Weighted clusters for the transverse-field Ising antiferromagnet on a bond-depleted checkerboard lattice, J = (1, 1, 1), h = 0.8

Spins 1/2 with Pauli matrices X, Y, Z sit on an infinite checkerboard lattice with 1/3 of its bonds removed. Its 2D cell has four sites (A, B1, B2, C), and B1(0,−1) is B1 shifted by (0,−1) cells. Each cell's eight bonds form three symmetry classes:
class 1, J₁ = 1: A–B1, A–B1(0,−1), A–B2, A–B2(−1,0) (making a connected net)
class 2, J₂ = 1: A–C, A–C(−1,−1) (making chains)
class 3, J₃ = 1: B1–B2, B1–B2(−1,1) (making chains)
H = Σ J ZᵢZⱼ − h Σ Xᵢ counts each bond once, with h = 0.8. Bound the ground-state energy per site, e.

Bounds are rounded outwards (lower ones down, upper ones up). Unless stated otherwise, gaps and percentages come from the printed numbers.

Let z₁, z₂, z₃ be the means of ⟨ZZ⟩ over each class and x(A), x(B), x(C) those of ⟨X⟩ over each letter's sites. Then e = z₁ + 0.5 z₂ + 0.5 z₃ − 0.2 x(A) − 0.4 x(B) − 0.2 x(C). A site's X term anticommutes with its half of its bonds, of norm 3 at an A site, 2 at a B site and 1 at a C site. Their squares add, so e ≥ −(1/4)√(0.8² + 3²) − (1/2)√(0.8² + 2²) − (1/4)√(0.8² + 1²) ≥ −2.1734.

Any state bounds e from above. These repeat a unit along the given cell vectors, perhaps with commuting or disjoint gates on top, so that interval arithmetic can evaluate them on the infinite lattice.
optimized unit | repeated by | e ≤
four unentangled spins | (1,0) (0,1) | −1.3014
four spins with 8 commuting gates exp(−iθSᶻSᶻ), one a bond, in local axes | (1,0) (0,1) | −1.3340
one 16-site cluster | (2,0) (0,2) | −1.3281
one 16-site cluster joined by three 4-site gates | (2,0) (0,2) | −1.3392

For Anderson's cluster bound, spread one cell's total couplings, 4 for z₁, 2 for z₂, 2 for z₃, −0.8 for x(A), −1.6 for x(B) and −0.8 for x(C), over the matching terms in a cluster, to make an operator W. Averaged over its symmetry copies, ⟨W⟩ = 4e in the ground state, so e ≥ λ/4 for its lowest eigenvalue λ. The weights can be tuned, and other terms added with weights that cancel over equivalent places, since neither changes that average. These are five of 38 clusters tried with tuned weights, each the best trade-off of bound and simplicity in its size range, except IV, picked as a weaker contrast:
I, C with its two neighbours and three further sites: C, A, A(1,1), B1, B2, C(−1,−1)
II, a triangle with five of its eight neighbours: A, B1, B2, C, A(1,0), A(0,1), B1(1,−1), B2(−1,1)
III, a triangle with its eight neighbours: A, B1, B2, C, C(−1,−1), A(1,0), A(0,1), B1(1,−1), B2(−1,1), B1(0,−1), B2(−1,0)
IV, C with its two neighbours and eight further sites: C, A, A(1,1), B1, B2, B1(1,0), B2(0,1), B1(0,−1), B2(−1,0), B1(1,1), B2(1,1)
V, a triangle with its eight neighbours and two further sites: A, B1, B2, C, C(−1,−1), A(1,0), A(0,1), B1(1,−1), B2(−1,1), B1(0,−1), B2(−1,0), C(−1,0), C(0,−1)

The table has certified lower bounds on e, with the number of free weights in brackets. The gap is from a row's best bound to the best trial state's energy, relative to that energy's magnitude, 1.3392.
cluster | sites | bonds by class | equal weights | tuned weights | added pair terms | added three-site terms | gap | seconds
I | 6 | 2+3+1 | −1.3945 | −1.3756 (4) | −1.3755 (8) | −1.3755 (12) | 2.7% | 0.3
II | 8 | 6+1+3 | −1.4327 | −1.3690 (5) | −1.3679 (14) | −1.3672 (46) | 2.1% | 1
III | 11 | 8+2+4 | −1.4309 | −1.3514 (10) | −1.3458 (31) | not run | 0.49% | 6
IV | 11 | 8+2+4 | −1.3728 | −1.3728 (3) | −1.3728 (10) | −1.3728 (28) | 2.5% | 2
V | 13 | 8+4+4 | −1.3856 | −1.3505 (12) | −1.3450 (56) | not run | 0.43% | 55
On V, tuned weights close 76% of the gap from −1.3856 and added pair terms 12%. The 8 sites of II beat the 11 of IV by 0.0056.

Number the sites of III from 1 to 11. Each row's terms share its weight evenly.
for | terms | equal weight | mean in a ground state of that W | tuned weight
z₁ | 1–2, 1–3 | 1 | −0.435 | 2.17
z₁ | 1–10, 1–11 | 1 | −0.419 | 0.28
z₁ | 2–7, 3–6 | 1 | −0.325 | 1
z₁ | 6–8, 7–9 | 1 | −0.243 | 0.55
z₂ | 1–4 | 1 | −0.908 | 1
z₂ | 1–5 | 1 | −0.908 | 1
z₃ | 2–3 | 0.5 | −0.086 | 1.1
z₃ | 2–9, 3–8 | 1 | −0.325 | 0.78
z₃ | 10–11 | 0.5 | −0.098 | 0.12
x(A) | 1 | −4/15 | 0.172 | −0.78
x(A) | 6, 7 | −8/15 | 0.839 | −0.02
x(B) | 2, 3 | −8/15 | 0.681 | −1.5
x(B) | 8, 9 | −8/15 | 0.839 | −0.03
x(B) | 10, 11 | −8/15 | 0.820 | −0.07
x(C) | 4 | −0.4 | 0.410 | −0.4
x(C) | 5 | −0.4 | 0.410 | −0.4
Equal weights let z₁ be −0.435 on 1–2 but −0.243 on the equivalent 6–8. Tuning gives these two terms the weights 1.1 and 0.28, and both means become −0.458 in a mixture of the tuned W's lowest states. With these rounded weights, interval Cholesky factorization proves W ≥ −5.4057, so e ≥ −1.3515. The table's −1.3514 comes from a separate certificate, with the weights tuned to seven decimals.

That optimum still tells apart operators that the lattice makes equivalent. Added terms equalize the sets (a) and (b) in turn, each the best of up to four tried, using five of the 21 further free weights.
set | added terms | mean just before its turn | weight
(a) | Y₁Y₂, Y₁Y₃ | 0.087 | 0.07
(a) | Y₁Y₁₀, Y₁Y₁₁ | 0.028 | −0.2
(a) | Y₃Y₆, Y₂Y₇ | 0.150 | 0.12
(a) | Y₆Y₈, Y₇Y₉ | 0.354 | 0.01
(b) | Y₂Y₃ | 0.239 | 0.09
(b) | Y₂Y₉, Y₃Y₈ | 0.230 | −0.12
(b) | Y₁₀Y₁₁ | 0.403 | 0.03
The 16 earlier weights are now 2.36, 0.22, 0.95, 0.47, 1, 1, 1.25, 0.64, 0.11, −0.71, −0.09, −1.52, −0.02, −0.06, −0.4, −0.4. With this rounding, W ≥ −5.3867, so e ≥ −1.3467, a gain of 0.0048. With unrounded weights, the two steps bring 86% and 14% of the gain. The table's −1.3458 comes from a separate certificate, with all 31 free weights tuned to seven decimals.

The best lower bound is the table's entry for V with added pair terms, whose certificate isn't printed. So −1.3450 ≤ e ≤ −1.3392, which is 0.0378 to 0.0436 below the unentangled state's −1.3014. Diagonalizing 16 sites with periods (2,0) (0,2) gives an uncertified −1.3421.
uncertified mean | optimum of cluster V | best trial state | difference × coefficient in e
z₁ | −0.4648 | −0.5102 | −0.0454
z₂ | −0.8730 | −0.8939 | −0.0105
z₃ | 0.0109 | 0.1040 | 0.0466
x(A) | 0.2772 | 0.2347 | 0.0085
x(B) | 0.7679 | 0.7738 | −0.0024
x(C) | 0.4325 | 0.3882 | 0.0089
The last column adds up to 0.0057, which differs from cluster V's gap of 0.0058 owing to rounding.

Retuning cluster III, without added terms, at other values of h gives these bounds, beside some of its uncertified means:
h | e ≥ | x(A) | x(B) | x(C)
0.2 | −1.0681 | 0.07 | 0.66 | 0.10
0.4 | −1.1491 | 0.14 | 0.70 | 0.21
0.6 | −1.2434 | 0.22 | 0.74 | 0.32
1 | −1.4736 | 0.43 | 0.80 | 0.56
1.2 | −1.6098 | 0.54 | 0.82 | 0.68
1.6 | −1.9183 | 0.70 | 0.87 | 0.83
Used as a trial state at another h, the original ground state has energy e + (−0.25 x(A) − 0.5 x(B) − 0.25 x(C))(h − 0.8), which can't be below that row's bound. Since e ≤ −1.3392, h = 1 gives 0.25 x(A) + 0.5 x(B) + 0.25 x(C) ≤ (−1.4736 + 1.3392)/(−0.2) ≤ 0.672 and h = 0.6 gives 0.25 x(A) + 0.5 x(B) + 0.25 x(C) ≥ (−1.2434 + 1.3392)/0.2 ≥ 0.479.